Eleven impenetrable particles of unequal masses

Point particles of masses 1, 1, 1, 4, 1, 1, 4, 4, 1, 4 and 4 keep that order in a hard box of length 1. H = −Σ(1/mᵢ)∂ᵢ², and ψ vanishes at every contact, so this is a billiard in an 11-simplex. Bound its ground energy E, in units of π².

Bounds are rounded outwards (lower ones down, upper ones up). Percentages come from the printed bounds.

Equal masses m are free fermions with E = 506/m, and adding mass lowers E, so 253/2 ≤ E ≤ 506.

Let s₀, …, s₁₁ be the gaps. Their product φ is positive, and its local energy Hφ/φ, whose minimum is a lower bound (Barta), is 2/(s₀s₁) + 2/(s₁s₂) + 2/(s₂s₃) + 1/(2s₃s₄) + 2/(s₄s₅) + 2/(s₅s₆) + 1/(2s₆s₇) + 1/(2s₇s₈) + 2/(s₈s₉) + 1/(2s₉s₁₀) + 1/(2s₁₀s₁₁). Apply AM–GM with the weights (8, 5, 7, 2, 7, 6, 3, 3, 8, 3, 5)/57. The resulting monomial is least at s = (8, 13, 12, 9, 9, 13, 9, 6, 11, 11, 8, 5)/114, so π²E ≥ 8×57³/(5¹⁰·6¹²·7¹⁴·8³⁴·9²⁷·11²²·12²¹·13²⁶·20⁵)^(1/57), or E ≥ 186.1.

Dropping the kinetic energy of every (k + 1)-th particle turns it into a wall that may stand anywhere. A block between walls costs e/length², and by Hölder the blocks together cost at least (Σ∛e)³. Unequal blocks are triangles and tetrahedra, certified by finite elements. Their e and all cube roots are rounded down.

k | frozen particles | blocks' masses and e | cost
1 | 1, 3, 5, 7, 9, 11 | (1) 1; (4) 1/4; (1) 1; (4) 1/4; (4) 1/4 | (1 + 0.629 + 1 + 0.629 + 0.629)³ ≥ 58.72
1 | 2, 4, 6, 8, 10 | (1) 1; (1) 1; (1) 1; (4) 1/4; (1) 1; (4) 1/4 | (1 + 1 + 1 + 0.629 + 1 + 0.629)³ ≥ 145.3
2 | 1, 4, 7, 10 | (1, 1) 5; (1, 1) 5; (4, 1) 2.812; (4) 1/4 | (1.709 + 1.709 + 1.411 + 0.629)³ ≥ 162.5
2 | 2, 5, 8, 11 | (1) 1; (1, 4) 2.812; (1, 4) 2.812; (1, 4) 2.812 | (1 + 1.411 + 1.411 + 1.411)³ ≥ 143.3
2 | 3, 6, 9 | (1, 1) 5; (4, 1) 2.812; (4, 4) 5/4; (4, 4) 5/4 | (1.709 + 1.411 + 1.077 + 1.077)³ ≥ 146.6
3 | 1, 5, 9 | (1, 1, 4) 9.474; (1, 4, 4) 6.327; (4, 4) 5/4 | (2.115 + 1.849 + 1.077)³ ≥ 128.1
3 | 2, 6, 10 | (1) 1; (1, 4, 1) 10.34; (4, 4, 1) 6.327; (4) 1/4 | (1 + 2.178 + 1.849 + 0.629)³ ≥ 180.9
3 | 3, 7, 11 | (1, 1) 5; (4, 1, 1) 9.474; (4, 1, 4) 6.027 | (1.709 + 2.115 + 1.819)³ ≥ 179.6
3 | 4, 8 | (1, 1, 1) 14; (1, 1, 4) 9.474; (1, 4, 4) 6.327 | (2.410 + 2.115 + 1.849)³ ≥ 258.9

Each particle moves in k of its k + 1 rows, so E ≥ 58.72 + 145.3 ≥ 204.0, E ≥ (162.5 + 143.3 + 146.6)/2 ≥ 226.2 and E ≥ (128.1 + 180.9 + 179.6 + 258.9)/3 ≥ 249.1. From above, try Πsᵃ, with a power a for each gap.

gap | adjacent Σ1/m | a | Σ(1/m)/(2a − 1) | mean s
s₀ | 1 | 3/2 | 1/2 | 4/47.5 = 0.084
s₁ | 1 + 1 = 2 | 7/4 | 4/5 | 4.5/47.5 = 0.095
s₂ | 1 + 1 = 2 | 7/4 | 4/5 | 4.5/47.5 = 0.095
s₃ | 1 + 1/4 = 5/4 | 3/2 | 5/8 | 4/47.5 = 0.084
s₄ | 1/4 + 1 = 5/4 | 3/2 | 5/8 | 4/47.5 = 0.084
s₅ | 1 + 1 = 2 | 7/4 | 4/5 | 4.5/47.5 = 0.095
s₆ | 1 + 1/4 = 5/4 | 3/2 | 5/8 | 4/47.5 = 0.084
s₇ | 1/4 + 1/4 = 1/2 | 5/4 | 1/3 | 3.5/47.5 = 0.074
s₈ | 1/4 + 1 = 5/4 | 3/2 | 5/8 | 4/47.5 = 0.084
s₉ | 1 + 1/4 = 5/4 | 3/2 | 5/8 | 4/47.5 = 0.084
s₁₀ | 1/4 + 1/4 = 1/2 | 5/4 | 1/3 | 3.5/47.5 = 0.074
s₁₁ | 1/4 | 1 | 1/4 | 3/47.5 = 0.063

With Σ(2a + 1) = 47.5 and the fourth column's sum, Dirichlet's integral gives π²E ≤ 46.5×45.5×(833/120)/4. A polynomial factor improves on it:

degree | terms | E ≤ | excess over 258.9 | time
0 | 1 | 372.1 | 44% | 7 ms
1 | 12 | 363.2 | 40% | 9 ms
2 | 78 | 338.3 | 31% | 20 ms
3 | 364 | 329.4 | 27% | 0.4 s

So 258.9 ≤ E ≤ 329.4, where the lower bound is the cost of freezing particles 4 and 8, since each row is a bound by itself. The last trial state has the mean gaps (0.081, 0.101, 0.102, 0.087, 0.087, 0.101, 0.087, 0.065, 0.085, 0.085, 0.065, 0.054).